Grand potential of free fermions on a two-dimensional net with coordination 4 and 5 at T = 1/4

The infinite net has sites A, B, C and D in each cell (r₁,r₂). The bonds are A–A(0,1), A–B, A–D, A–D(0,−1), B–B(0,1), B–C(−1,0), C–C(0,1), C–D, D–D(0,1) and their translates, where a bare letter means cell 0. Spinless fermions hop with the one-particle matrix h, whose elements are −1 on every bond, with site energies 1 on A, D and −1 on B, C measured from the chemical potential. With Boltzmann's constant 1, bound W = −T ln 2 − Ω, where Ω is the grand potential per site.

Bounds are rounded outwards (lower ones down, upper ones up), and the gaps between them come from the printed numbers.

Over h's eigenvalues ε, Ω = ⟨ε⟩/2 − T⟨ln 2cosh(ε/2T)⟩. So W is the mean of g(x) = (1/4) ln cosh(2√x) over the spectrum of x = h². As a sum of T ln(1 + x/ν²) over Matsubara frequencies ν, g has derivatives of alternating sign. The largest absolute row sum of h is 6, so x ≤ 36.

Summing the squares in a row of hᵏ gives the diagonal of h²ᵏ.
At A and D, h²: 6×1² = 6; h⁴: 6² + 4×2² + 7×1² = 59; h⁶: 2×12² + 11² + 3×8² + 8×3² + 4×2² + 8×1² = 697; h⁸: 59² + 2×30² + 2×28² + 19² + 2×17² + 2×16² + 2×13² + 5×6² + 2×5² + 16×4² + 2×3² + 2×2² + 6×1² = 9156.
At B and C, h²: 5×1² = 5; h⁴: 5² + 7×2² + 5×1² = 58; h⁶: 3×12² + 2×11² + 2×6² + 10×3² + 2×2² + 9×1² = 853; h⁸: 58² + 3×36² + 2×33² + 2×30² + 2×22² + 19² + 2×16² + 2×12² + 5×6² + 2×5² + 16×4² + 2×3² + 6×1² = 13869.

For k = 0, 1, …, the moments mₖ = ⟨xᵏ⟩ begin 1, 11/2, 117/2, 775, 23025/2, 368971/2, 3123825, 110235619/2. The means of (36 − x)xᵏ begin 61/2, 279/2, 1331, 32775/2, 459929/2, 3517653.

A Gauss, Radau or Lobatto rule replaces the spectrum by a few weighted nodes with the same moments up to order K, fixing none, one or both ends of x's range as nodes. The others are the roots of a polynomial that is orthogonal under the weight which vanishes at those ends. The rule integrates a Hermite interpolant of g, whose remainder has one sign, so rules with a node at 0 give lower bounds and the others upper bounds.
K = 1: Lobatto gives (61/72) g(0) + (11/72) g(36), so W ≥ 0.431.
   Gauss gives g(11/2), so W ≤ 1.000.
K = 2: Radau gives (113/234) g(0) + (121/234) g(117/11), so W ≥ 0.753.
   Radau gives 0.9705 g(279/61) + (113/3834) g(36) ≈ 0.870 + 0.083, so W ≤ 0.953.
K = 3: Lobatto gives 0.4411 g(0) + 0.5526 g(2662/279) + 0.006324 g(36) ≈ 0 + 0.7577 + 0.0179, so W ≥ 0.775.
   Gauss, from the roots of 113x² − 1813x + 3361, gives 0.7144 g(2.139) + 0.2856 g(13.91) ≈ 0.3991 + 0.4831, so W ≤ 0.883.
K = 4: Radau, from the roots of 3361x² − 71925x + 291425, gives 0.3173 g(0) + 0.5126 g(5.429) + 0.1701 g(15.97) ≈ 0 + 0.508 + 0.310, so W ≥ 0.818.
   Radau, from the roots of 84541x² − 1256577x + 2057981, gives 0.6767 g(1.874) + 0.3219 g(12.99) + 0.001393 g(36) ≈ 0.347 + 0.524 + 0.004, so W ≤ 0.875.
K = 5: Lobatto, from the roots of x² − 19.9580x + 72.9503, gives 0.2939 g(0) + 0.50361 g(4.8186) + 0.2021 g(15.14) + 0.0003709 g(36) ≈ 0 + 0.465 + 0.358 + 0.001, so W ≥ 0.824.
   Gauss, from the roots of 46228x³ − 1289737x² + 8829037x − 8936789, gives 0.55114 g(1.220) + 0.35575 g(8.923) + 0.093109 g(17.76) ≈ 0.211 + 0.470 + 0.180, so W ≤ 0.861.

Gaps are relative to the last row's midpoint, W ≈ 0.848, and some odd K are skipped.
K | W ≥ | W ≤ | gap/W
6 | 0.838 | 0.859 | 2.5%
7 | 0.840 | 0.853 | 1.5%
8 | 0.8443 | 0.8522 | 0.93%
10 | 0.8463 | 0.8497 | 0.40%
12 | 0.8471 | 0.8486 | 0.18%
14 | 0.84749 | 0.84812 | 0.074%
16 | 0.84766 | 0.84795 | 0.034%
18 | 0.84774 | 0.84787 | 0.015%
20 | 0.847777 | 0.847835 | 0.0068%
These rules and 20 exact moments took 0.3 s. The high-temperature series begins 11/4 − 39/2 + 2480/9 − 104380/21 ≈ −4712, with growing terms. Over a range of T, K = 8 gives:
T | W ≥ | W ≤
1 | 0.515220 | 0.515228
1/2 | 0.71117 | 0.71193
1/4 | 0.8443 | 0.8522
1/8 | 0.916 | 0.936
1/16 | 0.952 | 0.979

The derivatives of ½√x tanh(√x/2T) and of √x alternate too. At K = 20, the first gives the energy −0.99832 ≤ ⟨H − μN⟩ ≤ −0.99791 per site, hence for the entropy s = (⟨H − μN⟩ − Ω)/T, 0.0909 ≤ s ≤ 0.0929. The second gives −1.0125 ≤ Ω ≤ −1.0066 at T = 0.